Barta and Temple with polynomials for a linear-plus-quadratic potential in a ball

(a) A particle in the unit ball, with ψ = 0 on the boundary, has H = −∇² + V with V = 30r − 8r² (ħ²/2m = 1). E₀ is its lowest energy with angular momentum ℓ = 1. Enclose E₀.
(b) As in (a), with V = 30r − 12r².
(c) As in (a), with V = 30r − 20r².

Bounds are rounded outwards (lower ones down, upper ones up), the second level without V is rounded down, and energy variances are rounded up. Gaps and percentages come from the rounded numbers as printed.

(a) Writing ψ = rYf(r), with Y a spherical harmonic, makes f a radial function in 5 dimensions, with ∇²f = f″ + 4f′/r and weight r⁴.

If f > 0 inside, Barta's inequality gives E₀ ≥ inf U, where U = Hf/f.

For f = (1 − r)(1 − 2r/3) = 1 − 5r/3 + 2r²/3, Hf = 20/(3r) − 20/3 + 30r − 58r² + 100r³/3 − 16r⁴/3, and
  r(3 − 2r)(U − 263/8) = 20 − 789r/8 + 623r²/4 − 84r³ + 16r⁴ = 16(r² − 21r/8 + 1)² + (27/2)(r − 13/24)² + 5/128 ≥ 0
so E₀ ≥ 263/8 > 32.87.

Without V the second level of this sector is j² > 59, with j the second zero of the Bessel function of order 3/2. As
  V = 30r − 8r² = r(30 − 8r) ≥ 0
H's second level is E₁ ≥ 59 = ρ. If E₁ ≥ ρ, then (H − E₀)(H − ρ) ≥ 0, so a state of mean energy η < ρ and variance σ² gives Temple's bounds η − σ²/(ρ − η) ≤ E₀ ≤ η.

For f = 1 − r − r²/2 + r³/2, (H − 35)f = 4/r − 30 + 56r − 41r²/2 − 49r³/2 + 19r⁴ − 4r⁵. Averaging over the normalized measure, ⟨rⁿ⟩ = 5/(n + 5). Then
  ‖f‖² = ⟨1 − 2r + 2r³ − 3r⁴/4 − r⁵/2 + r⁶/4⟩ = 1 − 5/3 + 5/4 − 5/12 − 1/4 + 5/44 = 1/33
  (f, (H − 35)f) = ⟨4/r − 34 + 84r − 119r²/2 − 47r³ + 327r⁴/4 − 21r⁵ − 71r⁶/4 + 23r⁷/2 − 2r⁸⟩ = 5 − 34 + 70 − 85/2 − 235/8 + 545/12 − 21/2 − 355/44 + 115/24 − 10/13 = −7/1716
  ‖(H − 35)f‖² = ⟨16/r² − 240/r + 1348 − 3524r + 4170r² − 674r³ − 13983r⁴/4 + 6745r⁵/2 − 2507r⁶/4 − 767r⁷ + 557r⁸ − 152r⁹ + 16r¹⁰⟩ = 80/3 − 300 + 1348 − 8810/3 + 20850/7 − 1685/4 − 23305/12 + 6745/4 − 12535/44 − 3835/12 + 2785/13 − 380/7 + 16/3 = 3565/12012
so η = 35 + (−7/1716)/(1/33) = 1813/52 and σ² = (3565/12012)/(1/33) − (7/52)² < 9.78. Thus E₀ ≥ 1813/52 − 9.78/(59 − 1813/52) > 34.46.

So 34.46 ≤ E₀ ≤ 34.87, a gap of 2.0% of the kinetic energy (20.5). Numerically (uncertified) E₀ ≈ 34.667. On the same scale the lower bounds 32.87 and 34.46 miss it by 8.8% and 1.0%, and the upper by 0.99%.

(b) For f = (1 − r)(1 − 2r/3) = 1 − 5r/3 + 2r²/3, Hf = 20/(3r) − 20/3 + 30r − 62r² + 40r³ − 8r⁴, and
  r(3 − 2r)(U − 255/8) = 20 − 765r/8 + 615r²/4 − 96r³ + 24r⁴ = 24(r² − 2r + 3/4)² + (87/4)(r − 63/116)² + 157/1856 ≥ 0
so E₀ ≥ 255/8 = 31.875.

As
  V = 30r − 12r² = r(30 − 12r) ≥ 0
H's second level is E₁ ≥ 59 = ρ.

For f = 1 − r − r²/2 + r³/2, (H − 33)f = 4/r − 28 + 54r − 51r²/2 − 39r³/2 + 21r⁴ − 6r⁵. Averaging over the normalized measure, ⟨rⁿ⟩ = 5/(n + 5). Then
  ‖f‖² = ⟨1 − 2r + 2r³ − 3r⁴/4 − r⁵/2 + r⁶/4⟩ = 1 − 5/3 + 5/4 − 5/12 − 1/4 + 5/44 = 1/33
  (f, (H − 33)f) = ⟨4/r − 32 + 80r − 127r²/2 − 35r³ + 321r⁴/4 − 30r⁵ − 57r⁶/4 + 27r⁷/2 − 3r⁸⟩ = 5 − 32 + 200/3 − 635/14 − 175/8 + 535/12 − 15 − 285/44 + 45/8 − 15/13 = 47/4004
  ‖(H − 33)f‖² = ⟨16/r² − 224/r + 1216 − 3228r + 4188r² − 1494r³ − 10719r⁴/4 + 7197r⁵/2 − 5355r⁶/4 − 513r⁷ + 675r⁸ − 252r⁹ + 36r¹⁰⟩ = 80/3 − 280 + 1216 − 2690 + 20940/7 − 3735/4 − 5955/4 + 7197/4 − 26775/44 − 855/4 + 3375/13 − 90 + 12 = 2257/12012
so η = 33 + (47/4004)/(1/33) = 12153/364 and σ² = (2257/12012)/(1/33) − (141/364)² < 6.06. Thus E₀ ≥ 12153/364 − 6.06/(59 − 12153/364) > 33.150.

So 33.150 ≤ E₀ ≤ 33.388, a gap of 1.2% of the kinetic energy (20.4). Numerically (uncertified) E₀ ≈ 33.2757. On the same scale the lower bounds 31.875 and 33.150 miss it by 6.9% and 0.62%, and the upper by 0.55%.

(c) For f = (1 − r)(1 − 2r/3) = 1 − 5r/3 + 2r²/3, Hf = 20/(3r) − 20/3 + 30r − 70r² + 160r³/3 − 40r⁴/3, and
  r(3 − 2r)(U − 29) = 20 − 87r + 148r² − 120r³ + 40r⁴ = (r − 3/4)²[40(r − 3/4)² + 13] + 1/32 ≥ 0
so E₀ ≥ 29.

For f = (1 − r)(1 − r/2 − r²/8) = 1 − 3r/2 + 3r²/8 + r³/8, Hf = 6/r − 15/4 + 111r/4 − 65r² + 165r³/4 − 15r⁴/4 − 5r⁵/2, and
  r(8 − 4r − r²)(U − 88/3) = 48 − 650r/3 + 1072r²/3 − 752r³/3 + 50r⁴ + 20r⁵ = (r − 2/3)²[(r − 2/3)²(310/3 + 20r) + (6371/108 − 256r/9)] + (925/108)(r − 2/5)² ≥ 0
so E₀ ≥ 88/3 > 29.333.

As
  V = 30r − 20r² = r(30 − 20r) ≥ 0
H's second level is E₁ ≥ 59 = ρ.

For f = 1 − r − r²/2 + r³/2, (H − 30)f = 4/r − 25 + 51r − 35r² − 10r³ + 25r⁴ − 10r⁵. Averaging over the normalized measure, ⟨rⁿ⟩ = 5/(n + 5). Then
  ‖f‖² = ⟨1 − 2r + 2r³ − 3r⁴/4 − r⁵/2 + r⁶/4⟩ = 1 − 5/3 + 5/4 − 5/12 − 1/4 + 5/44 = 1/33
  (f, (H − 30)f) = ⟨4/r − 29 + 74r − 143r²/2 − 13r³ + 78r⁴ − 95r⁵/2 − 15r⁶/2 + 35r⁷/2 − 5r⁸⟩ = 5 − 29 + 185/3 − 715/14 − 65/8 + 130/3 − 95/4 − 75/22 + 175/24 − 25/13 = 157/12012
  ‖(H − 30)f‖² = ⟨16/r² − 200/r + 1033 − 2830r + 4271r² − 2870r³ − 1125r⁴ + 3750r⁵ − 2670r⁶ + 200r⁷ + 825r⁸ − 500r⁹ + 100r¹⁰⟩ = 80/3 − 250 + 1033 − 7075/3 + 21355/7 − 7175/4 − 625 + 1875 − 13350/11 + 250/3 + 4125/13 − 1250/7 + 100/3 = 257/4004
so η = 30 + (157/12012)/(1/33) = 11077/364 and σ² = (257/4004)/(1/33) − (157/364)² < 1.94. Thus E₀ ≥ 11077/364 − 1.94/(59 − 11077/364) > 30.363.

So 30.363 ≤ E₀ ≤ 30.432, a gap of 0.34% of the kinetic energy (20.2). Numerically (uncertified) E₀ ≈ 30.4129. On the same scale the lower bounds 29.000, 29.333 and 30.363 miss it by 7.0%, 5.3% and 0.25%, and the upper by 0.095%.